Free energy of a spin-1/2 Heisenberg cluster of seven sites

Quantum spins a, b, c, d, e, f, g of size 1/2 have H = ΣJ S·S′ = a·c + a·d + a·f + b·c + b·d + b·g + c·d + c·e + d·e + e·f. With ħ and Boltzmann's constant 1, bound F = −T ln Z at T = 1.

Bounds are rounded outwards (lower ones down, upper ones up), and the gaps between them come from the printed numbers.

There are 2⁷ = 128 states. With X = S(S + 1) = 3/4, the means mₙ of Hⁿ over them are m₁ = 0, m₂ = ΣJ²XX′/3 = (10×(3/4)²)/3 = 15/8 and, with three triangles, acd, bcd and cde, m₃ = (2/3)ΣΠ(JX) − ΣJ³XX′/6 = (2/3)(3×27/64) − (45/8)/6 = −3/32. Exact integer traces give the next ones as 141/16, −15/4, 14913/256, −15645/256.

Adding angular momenta, (a·c + a·d + c·d) ≥ −3/4, f·(a + e) ≥ −1, b·(c + d + g) ≥ −5/4 and e·(c + d) ≥ −1, so H ≥ −4. Parallel spins give the ceiling 5/2.

Z/128 is the mean over the spectrum of φ(x) = exp(−x), whose derivatives alternate in sign. A Gauss, Radau or Lobatto rule replaces the spectrum by a few weighted nodes with the same first K moments. It fixes none, one or both of those two ends as nodes, and the others are the roots of an orthogonal polynomial. By Hermite's remainder it overestimates Z if it has a node at −4, and otherwise underestimates it.
K = 2: Radau gives (15/143) φ(−4) + (128/143) φ(15/32) ≈ 5.727 + 0.560, so F ≥ −6.691.
   Radau gives (10/13) φ(−3/4) + (3/13) φ(5/2) ≈ 1.6285 + 0.0189, so F ≤ −5.351.
K = 3: Lobatto gives 0.04359 φ(−4) + 0.7820 φ(−87/260) + 0.1744 φ(5/2) ≈ 2.380 + 1.093 + 0.014, so F ≥ −6.102.
   Gauss, from the roots of 40x² + 2x − 75, gives 0.49087 φ((−1 − √3001)/40) + 0.5091 φ((−1 + √3001)/40) ≈ 1.9797 + 0.1327, so F ≤ −5.599.
K = 4: Radau, from the roots of 8912x² − 6780x − 13323, gives 0.021658 φ(−4) + 0.60066 φ(−0.90010) + 0.3777 φ(1.661) ≈ 1.1825 + 1.4775 + 0.0717, so F ≥ −5.857.
   Radau, from the roots of 2880x² + 4660x − 2013, gives 0.265310 φ(−1.97242) + 0.61214 φ(0.35437) + 0.12255 φ(5/2) ≈ 1.9071 + 0.4295 + 0.0101, so F ≤ −5.705.
K = 5: Lobatto, from the roots of 101708x² + 78030x − 100047, gives 0.01138 φ(−4) + 0.3846 φ(−1.447) + 0.4989 φ(0.6798) + 0.1051 φ(5/2) ≈ 0.621 + 1.635 + 0.253 + 0.009, so F ≥ −5.776.
   Gauss, from the roots of x³ + 0.5921x² − 4.670x − 1.016, gives 0.1529 φ(−2.377) + 0.6009 φ(−0.2139) + 0.2462 φ(1.999) ≈ 1.647 + 0.744 + 0.033, so F ≤ −5.737.
K = 6: Radau, from the roots of x³ − 0.47655x² − 3.8574x + 0.58113, gives 0.0073029 φ(−4) + 0.25726 φ(−1.8193) + 0.54136 φ(0.1488) + 0.19408 φ(2.147) ≈ 0.399 + 1.587 + 0.467 + 0.023, so F ≥ −5.759.
   Radau, from the roots of x³ + 2.5112x² − 1.5652x − 2.3578, gives 0.079042 φ(−2.769) + 0.4763 φ(−0.8029) + 0.35454 φ(1.061) + 0.090100 φ(5/2) ≈ 1.260 + 1.063 + 0.123 + 0.007, so F ≤ −5.749.

Twenty traces took <0.01 s. Gaps are relative to −T ln 128 − F, which is 0.900 at the last row's midpoint.
K | F ≥ | F ≤ | gap
6 | −5.7581 | −5.7494 | 0.97%
7 | −5.7532 | −5.7515 | 0.19%
8 | −5.75236 | −5.75208 | 0.031%
9 | −5.752199 | −5.752157 | 0.0047%
10 | −5.7521765 | −5.7521706 | 0.00066%
11 | −5.75217256 | −5.75217192 | 7.1×10⁻⁵%
For the lower bound at K = 6, the bond-by-bond floor −15/2 gives −5.7937, and the floor −3.40 from a certified diagonalization gives −5.7546.

The susceptibility has χT = tr M²e^(−H/T)/Z, with M = ΣSᶻ. The same rules bound that trace, on the spectrum weighted by M², and it is divided by the opposite bound on Z. The mean of M² over all states is ΣX/3 = 7/4, that of M²H is (2/9)ΣJXX′ = 5/4, and higher powers of H give 129/32, 799/128, 155/8, 8865/256. With K = 12:
T | F ≥ | F ≤ | χT ≥ | χT ≤
4 | −19.643 | −19.642 | 1.461 | 1.462
2 | −10.169 | −10.168 | 1.222 | 1.223
1 | −5.753 | −5.752 | 0.863 | 0.864
1/2 | −4.036 | −4.034 | 0.465 | 0.466
1/4 | −3.595 | −3.584 | 0.26 | 0.31